A donor near a hard surface in a strong magnetic field

A unit charge sits at the origin, and the electron is kept to 0.5 < z by a hard wall, with no image forces. In effective atomic units the nonrelativistic electron has H = ½(p + A)² − 500 − 1/r, with A = 500(−y, x, 0), so B = 1000, and the lowest Landau level is at 0. In the 3D continuum, enclose E, the second level with L_z = −1.

Bounds, including those on constants and percentages, are rounded outwards (lower ones down, upper ones up), as are the least and greatest depths. Gaps and percentages come from the printed numbers.

Since 1/r ≤ 1/z, one-dimensional hydrogen gives E ≥ −1/8.

The Landau level n costs 1000n. Let Vₙ(z) be the attraction's element between levels 0 and n. A unit charge at the origin has V₀ = √500·[(1 − 2ζ²)g + 2ζ]/2, with ζ = √500·|z| and g = √π exp(ζ²) erfc ζ. That peaks at ½√(500π) ≤ 19.9, where (Vₙ/V₀)² = 1/8, 3/64 and 25/1024 for n = 1, 2, 3, and falls as 1/|z| − 0.002/|z|³. On n ≥ 1, a computed matrix norm gives 1/r ≤ 0.73n√B, so the attraction uses at most 0.73/√1000 ≤ 0.024 of those levels' cost. Completing the square on them puts E between the second levels of the 1D wells V₀ and
  W = V₀ + Y/0.976,  Y = Σ Vₙχₙ over all n ≥ 1.
Freezing z gives χₙ = Vₙ/(1000n), and Schur's test allows the smoothed χₙ = (1000n + ½p_z²)⁻¹Vₙ, taken on the whole line. The table's Y is summed from unrounded Vₙ.
z | axial attraction | V₀ | V₁ | V₂ | frozen Y | smoothed Y
0.5 | 2.00 | 1.98 | 0.0109 | 1.5e-4 | 1.2e-7 | 1.2e-7
0.515 | 1.94 | 1.93 | 0.0100 | 1.3e-4 | 1.0e-7 | 1.0e-7
0.53 | 1.89 | 1.87 | 0.00921 | 1.2e-4 | 8.5e-8 | 8.7e-8
0.56 | 1.79 | 1.77 | 0.00783 | 8.9e-5 | 6.1e-8 | 6.2e-8
0.62 | 1.61 | 1.60 | 0.00580 | 5.4e-5 | 3.4e-8 | 3.4e-8
0.8 | 1.25 | 1.25 | 0.00272 | 1.5e-5 | 7.4e-9 | 7.5e-9
1.7 | 0.588 | 0.588 | 2.87e-4 | 3.6e-7 | 8.2e-11 | 8.3e-11

The nodes of u″ = −q²u, q² = 2(depth + ε), count the levels below ε. Take ε = −0.1065 with the frozen W's greatest depth in each step, and ε = −0.068 with V₀'s least. Start from u(0.5) = 0, and carry q and u′/u unrounded.
z | greatest | q | final u′/u | least | q | final u′/u
0.5 to 1 | 1.99 | 1.94 | 1.33 | 0.995 | 1.36 | 1.68
1 to 1.3 | 0.999 | 1.34 | 0.537 | 0.767 | 1.18 | 0.814
1.3 to 1.6 | 0.77 | 1.15 | 0.104 | 0.624 | 1.05 | 0.374
1.6 to 2 | 0.627 | 1.02 | −0.323 | 0.498 | 0.927 | 0.0119
2 to 2.5 | 0.501 | 0.888 | −0.901 | 0.399 | 0.814 | −0.337
2.5 to 3 | 0.401 | 0.767 | −2.30 | 0.332 | 0.727 | −0.744
3 to 5 | 0.334 | 0.675 | 0.374 (after a node) | 0.199 | 0.512 | 1.14 (after a node)
5 to 6.3 | 0.201 | 0.435 | 0.0639 | 0.158 | 0.424 | 0.332
6.3 to 7.2 | 0.16 | 0.327 | −0.0333 | 0.138 | 0.374 | 0.153
7.2 to 8 | 0.139 | 0.255 | −0.0885 | 0.124 | 0.335 | 0.0546
8 to 8.9 | 0.126 | 0.197 | −0.135 | 0.112 | 0.297 | −0.0252
8.9 to 10.1 | 0.113 | 0.114 | −0.180 | 0.099 | 0.249 | −0.105
10.1 to 12 | 0.0994 | 0.119i | −0.231 | 0.0831 | 0.174 | −0.208
12 to 14 | 0.0835 | 0.214i | −0.255 | 0.0713 | 0.0812 | −0.381
Beyond 14 the depths 0.0717 and 0 add a node if u′/u < −0.264 and −0.369. With 1 and 2 nodes, −0.1065 ≤ E ≤ −0.068.

With fine steps, and χ₁ to χ_N smoothed and used in the trial f(z)(|0⟩ + Σχₙ|n⟩):
N | lower | upper | gap/binding | seconds
0 | −0.084119 | −0.084106 | 0.015% | 0.1
1 | −0.084119 | −0.084106 | 0.015% | 0.1
Relative gaps use the electron's binding energy at the best upper bound, 0.084106. The adiabatic approximation, which keeps V₀ alone, has its level between −0.084119 and −0.084106. So the fine steps account for a gap of at most 0.016%, and that approximation misses at most 0.016% of the binding. The binding energy is overstated 1.49 times by 1/r ≤ 1/z.

The adiabatic state has ⟨V₀⟩ ≈ 0.148, ⟨z⟩ ≈ 8.9 and √⟨z²⟩ ≈ 9.57 (uncertified), and rms distance from the axis √(4/1000) ≈ 0.0632.

Varying the wall's z:
wall's z | lower | upper
1 | −0.0695714 | −0.0695618
0 | −0.123416 | −0.123395
−0.2 | −0.217977 | −0.217938
−0.5 | −0.309134 | −0.309083
−1 | −0.355230 | −0.355170
−2 | −0.411895 | −0.411821